Uncertainty principles compared for a sextic potential in two dimensions

(a) A particle in two dimensions has H = −∇² + V with V = r⁶/2 + 4r⁴ − r²/2 (ħ²/2m = 1). E₀ is its lowest energy. Find which inequalities for the kinetic energy T bound E₀, and how well.
(b) As in (a), with V = r⁶/2 + 4r⁴ − 2r².
(c) As in (a), with V = r⁶/2 + 4r⁴ − 4r².

Bounds are rounded outwards (lower ones down, upper ones up). Gaps and percentages come from the rounded numbers as printed.

(a) The ground state has no node, so work among radial states. Here ∇²ψ = ψ″ + ψ′/r, with weight r.

The radial field r^q has divergence (q + 1)r^(q − 1), so Cauchy–Schwarz gives 4T⟨r^(2q)⟩ ≥ (q + 1)²⟨r^(q − 1)⟩². The power means ⟨r^k⟩^(1/k) grow with k.

Hardy, q = −1. T ≥ 0, so H ≥ U = r⁶/2 + 4r⁴ − r²/2, and
  U + 1/64 = r⁶/2 + 4r⁴ − r²/2 + 1/64 = 4(r² − 1/16)² + r⁶/2 ≥ 0
gives E₀ ≥ −1/64 > −0.016.

Coulomb, q = 0. With s = 1/⟨1/r⟩, T ≥ 1/(4s²). But ⟨r²⟩ ≥ s² points the wrong way for −r²/2, so the minimum of s⁶/2 + 4s⁴ − s²/2 + 1/(4s²), about 1.046, is not shown to be a bound.

Heisenberg, q = 1. With s = √⟨r²⟩, T ≥ 1/s², while ⟨r⁶⟩ ≥ s⁶, ⟨r⁴⟩ ≥ s⁴ and ⟨r²⟩ = s². So ⟨H⟩ ≥ F = s⁶/2 + 4s⁴ − s²/2 + 1/s², and
  s²(F − 14/5) = s⁸/2 + 4s⁶ − s⁴/2 − 14s²/5 + 1 = (s² − 1/2)²(s⁴/2 + 9s²/2 + 151/40) + (1/10)(s² − 3/4)² ≥ 0
gives E₀ ≥ 14/5 = 2.8.

Upper bound. The mean energy of any trial state is at least E₀. The state ψ = e^(−ar²/2) has ⟨rⁿ⁺²⟩/⟨rⁿ⟩ = (n + 2)/(2a), and kinetic energy a. So ⟨H⟩ = a + 3/a³ + 8/a² − 1/(2a), which has a minimum near a = 2.63, and a = 5/2 gives E₀ ≤ 5/2 + 24/125 + 32/25 − 1/5 = 943/250 = 3.772.

A more flexible state does better. Take ψ = (1 + 4r²/3)φ with φ = e^(−2r²), so that ψ′/φ = −16r³/3 − 4r/3. Averaging over the normalized φ², ⟨rⁿ⁺²⟩/⟨rⁿ⟩ = (n + 2)/8, so ⟨r²⟩ = 1/4, ⟨r⁴⟩ = 1/8, ⟨r⁶⟩ = 3/32, ⟨r⁸⟩ = 3/32 and ⟨r¹⁰⟩ = 15/128. Then
  norm = ⟨16r⁴/9 + 8r²/3 + 1⟩ = 2/9 + 2/3 + 1 = 17/9
  kinetic = ⟨256r⁶/9 + 128r⁴/9 + 16r²/9⟩ = 8/3 + 16/9 + 4/9 = 44/9
  potential = ⟨8r¹⁰/9 + 76r⁸/9 + 185r⁶/18 + 8r⁴/3 − r²/2⟩ = 5/48 + 19/24 + 185/192 + 1/3 − 1/8 = 397/192
and E₀ ≤ (44/9 + 397/192)/(17/9) = 4007/1088 < 3.683.

So 2.800 ≤ E₀ ≤ 3.683, a gap of 24% of the zero-point energy (3.69). Numerically (uncertified) E₀ ≈ 3.6749. On the same scale the lower bounds −0.016 and 2.800 miss it by 100% and 24%, and the upper bounds 3.772 and 3.683 by 2.6% and 0.22%.

(b) Hardy, q = −1. T ≥ 0, so H ≥ U = r⁶/2 + 4r⁴ − 2r², and
  U + 1/4 = r⁶/2 + 4r⁴ − 2r² + 1/4 = 4(r² − 1/4)² + r⁶/2 ≥ 0
gives E₀ ≥ −1/4 = −0.25.

Coulomb, q = 0. With s = 1/⟨1/r⟩, T ≥ 1/(4s²). But ⟨r²⟩ ≥ s² points the wrong way for −2r², so the minimum of s⁶/2 + 4s⁴ − 2s² + 1/(4s²), about 0.4966, is not shown to be a bound.

Heisenberg, q = 1. With s = √⟨r²⟩, T ≥ 1/s², while ⟨r⁶⟩ ≥ s⁶, ⟨r⁴⟩ ≥ s⁴ and ⟨r²⟩ = s². So ⟨H⟩ ≥ F = s⁶/2 + 4s⁴ − 2s² + 1/s², and
  s²(F − 2) = s⁸/2 + 4s⁶ − 2s⁴ − 2s² + 1 = (s² − 7/12)²(s⁴/2 + 55s²/12 + 113/96) + 2(s² − 1889/3456)² + 11663/5971968 ≥ 0
gives E₀ ≥ 2.

Upper bound. The state ψ = e^(−ar²/2) has ⟨rⁿ⁺²⟩/⟨rⁿ⟩ = (n + 2)/(2a), and kinetic energy a. So ⟨H⟩ = a + 3/a³ + 8/a² − 2/a, which has a minimum near a = 2.45, and a = 5/2 gives E₀ ≤ 5/2 + 24/125 + 32/25 − 4/5 = 793/250 < 3.18.

A more flexible state does better. Take ψ = (1 + 5r²/3)φ with φ = e^(−2r²), so that ψ′/φ = −20r³/3 − 2r/3. Averaging over the normalized φ², ⟨rⁿ⁺²⟩/⟨rⁿ⟩ = (n + 2)/8, so ⟨r²⟩ = 1/4, ⟨r⁴⟩ = 1/8, ⟨r⁶⟩ = 3/32, ⟨r⁸⟩ = 3/32 and ⟨r¹⁰⟩ = 15/128. Then
  norm = ⟨25r⁴/9 + 10r²/3 + 1⟩ = 25/72 + 5/6 + 1 = 157/72
  kinetic = ⟨400r⁶/9 + 80r⁴/9 + 4r²/9⟩ = 25/6 + 10/9 + 1/9 = 97/18
  potential = ⟨25r¹⁰/18 + 115r⁸/9 + 149r⁶/18 − 8r⁴/3 − 2r²⟩ = 125/768 + 115/96 + 149/192 − 1/3 − 1/2 = 1001/768
and E₀ ≤ (97/18 + 1001/768)/(157/72) = 15419/5024 < 3.07.

So 2.00 ≤ E₀ ≤ 3.07, a gap of 33% of the zero-point energy (3.29). Numerically (uncertified) E₀ ≈ 3.049. On the same scale the lower bounds −0.25 and 2.00 miss it by 100% and 32%, and the upper bounds 3.18 and 3.07 by 4.0% and 0.64%.

(c) Hardy, q = −1. T ≥ 0, so H ≥ U = r⁶/2 + 4r⁴ − 4r², and
  U + 19/20 = r⁶/2 + 4r⁴ − 4r² + 19/20 = (1/2)r²(r² − 1/2)² + (9/2)(r² − 11/24)² + 3/640 ≥ 0
gives E₀ ≥ −19/20 = −0.95.

Coulomb, q = 0. With s = 1/⟨1/r⟩, T ≥ 1/(4s²). But ⟨r²⟩ ≥ s² points the wrong way for −4r², so the minimum of s⁶/2 + 4s⁴ − 4s² + 1/(4s²), about −0.4523, is not shown to be a bound.

Heisenberg, q = 1. With s = √⟨r²⟩, T ≥ 1/s², while ⟨r⁶⟩ ≥ s⁶, ⟨r⁴⟩ ≥ s⁴ and ⟨r²⟩ = s². So ⟨H⟩ ≥ F = s⁶/2 + 4s⁴ − 4s² + 1/s², and
  s²(F − 3/4) = s⁸/2 + 4s⁶ − 4s⁴ − 3s²/4 + 1 = s²(s² − 2/3)²(s²/2 + 14/3) + 2(s² − 305/432)² + 287/93312 ≥ 0
gives E₀ ≥ 3/4 = 0.75.

Upper bound. The state ψ = e^(−ar²/2) has ⟨rⁿ⁺²⟩/⟨rⁿ⟩ = (n + 2)/(2a), and kinetic energy a. So ⟨H⟩ = a + 3/a³ + 8/a² − 4/a, which has a minimum near a = 2.23, and a = 2 gives E₀ ≤ 2 + 3/8 + 2 − 2 = 19/8 < 2.38.

A more flexible state does better. Take ψ = (1 + 4r²/3)φ with φ = e^(−5r²/3), so that ψ′/φ = −40r³/9 − 2r/3. Averaging over the normalized φ², ⟨rⁿ⁺²⟩/⟨rⁿ⟩ = 3(n + 2)/20, so ⟨r²⟩ = 3/10, ⟨r⁴⟩ = 9/50, ⟨r⁶⟩ = 81/500, ⟨r⁸⟩ = 243/1250 and ⟨r¹⁰⟩ = 729/2500. Then
  norm = ⟨16r⁴/9 + 8r²/3 + 1⟩ = 8/25 + 4/5 + 1 = 53/25
  kinetic = ⟨1600r⁶/81 + 160r⁴/27 + 4r²/9⟩ = 16/5 + 16/15 + 2/15 = 22/5
  potential = ⟨8r¹⁰/9 + 76r⁸/9 + 73r⁶/18 − 20r⁴/3 − 4r²⟩ = 162/625 + 1026/625 + 657/1000 − 6/5 − 6/5 = 789/5000
and E₀ ≤ (22/5 + 789/5000)/(53/25) = 22789/10600 < 2.15.

So 0.75 ≤ E₀ ≤ 2.15, a gap of 46% of the zero-point energy (3.07). Numerically (uncertified) E₀ ≈ 2.122. On the same scale the lower bounds −0.95 and 0.75 miss it by 100% and 45%, and the upper bounds 2.38 and 2.15 by 8.4% and 0.91%.